Sturm sequences for a spin-1 condensate of 15 atoms

Three boson modes hold 15 atoms with n₊ = n₋, and H = Un₀n₊ + δn₊ + g(a₊†a₋†a₀² + h.c.). Enclose the two lowest levels E₀ and E₁ for
  (a) U = −1, δ = −6, g = 3
  (b) U = 2, δ = 2, g = 3
  (c) U = 1, δ = −3, g = 2
  (d) U = 2, δ = −3, g = 1

Bounds are rounded outwards (lower ones down, upper ones up), and square roots are rounded up. Percentages come from the rounded numbers as printed, and are rounded up.

(a) In the states with n₊ = k, for k = 0 to 7, H is tridiagonal, and the squared element from k to k + 1 is cₖ = g²(k + 1)²(15 − 2k)(14 − 2k). The diagonal is d = (0, −19, −34, −45, −52, −55, −54, −49), and c = (1890, 5616, 8910, 10368, 9450, 6480, 2646). With √c ≤ (43.5, 75, 94.4, 101.9, 97.3, 80.5, 51.5), Gershgorin gives E₀ ≥ −251.2. Gaussian elimination writes H − E as a sum of squares, weighted by the pivots q₀ = d₀ − E and qₖ₊₁ = dₖ₊₁ − E − cₖ/qₖ. By Sylvester's law of inertia, as many are negative as there are levels below E. They are exact fractions, shown rounded:
E | pivots (rounded) | levels below E
−220 | 220.00, 192.41, 156.81, 118.18, 80.27, 47.27, 28.92, 79.51 | 0
−219 | 219.00, 191.37, 155.65, 116.76, 78.20, 43.16, 14.85, −8.18 | 1
−154 | 154.00, 122.73, 74.24, −11.02, 1043.16, 89.94, 27.95, 10.34 | 1
−153 | 153.00, 121.65, 72.83, −14.33, 824.34, 86.54, 24.12, −5.71 | 2
So −220 < E₀ < −219 and −154 < E₁ < −153. E₁ − E₀ is 66 to within 1.6%.

(b) The diagonal is d = (0, 28, 48, 60, 64, 60, 48, 28), and c = (1890, 5616, 8910, 10368, 9450, 6480, 2646). With √c ≤ (43.5, 75, 94.4, 101.9, 97.3, 80.5, 51.5), Gershgorin gives E₀ ≥ −136.3.
E | pivots (rounded) | levels below E
−115 | 115.00, 126.57, 118.63, 99.89, 75.21, 49.35, 31.68, 59.49 | 0
−114 | 114.00, 125.42, 117.22, 97.99, 72.19, 43.10, 11.66, −84.87 | 1
−67 | 67.00, 66.79, 30.92, −161.19, 195.32, 78.62, 32.58, 13.77 | 1
−66 | 66.00, 65.36, 28.08, −191.30, 184.20, 74.70, 27.25, −3.11 | 2
So −115 < E₀ < −114 and −67 < E₁ < −66. E₁ − E₀ is 48 to within 2.1%.

(c) The diagonal is d = (0, 10, 16, 18, 16, 10, 0, −14), and c = (840, 2496, 3960, 4608, 4200, 2880, 1176). With √c ≤ (29, 50, 63, 67.9, 64.9, 53.7, 34.3), Gershgorin gives E₀ ≥ −116.8.
E | pivots (rounded) | levels below E
−101 | 101.00, 102.68, 92.69, 76.28, 56.59, 36.78, 22.70, 35.19 | 0
−100 | 100.00, 101.60, 91.43, 74.69, 54.30, 32.66, 11.81, −13.53 | 1
−66 | 66.00, 63.27, 42.55, −9.06, 590.43, 68.89, 24.19, 3.39 | 1
−65 | 65.00, 62.08, 40.79, −14.08, 408.31, 64.71, 20.50, −6.38 | 2
So −101 < E₀ < −100 and −66 < E₁ < −65. E₁ − E₀ is 35 to within 2.9%.

(d) The diagonal is d = (0, 23, 38, 45, 44, 35, 18, −7), and c = (210, 624, 990, 1152, 1050, 720, 294). With √c ≤ (14.5, 25, 31.5, 34, 32.5, 26.9, 17.2), Gershgorin gives E₀ ≥ −26.1.
E | pivots (rounded) | levels below E
−22.9 | 22.90, 36.73, 43.91, 45.35, 41.50, 32.60, 18.81, 0.27 | 0
−22.8 | 22.80, 36.59, 43.75, 45.17, 41.30, 32.37, 18.56, −0.04 | 1
−14.8 | 14.80, 23.61, 26.37, 22.26, 7.05, −99.21, 40.06, 0.46 | 1
−14.7 | 14.70, 23.41, 26.05, 21.70, 5.60, −137.75, 37.93, −0.05 | 2
So −22.9 < E₀ < −22.8 and −14.8 < E₁ < −14.7. E₁ − E₀ is 8.1 to within 1.3%.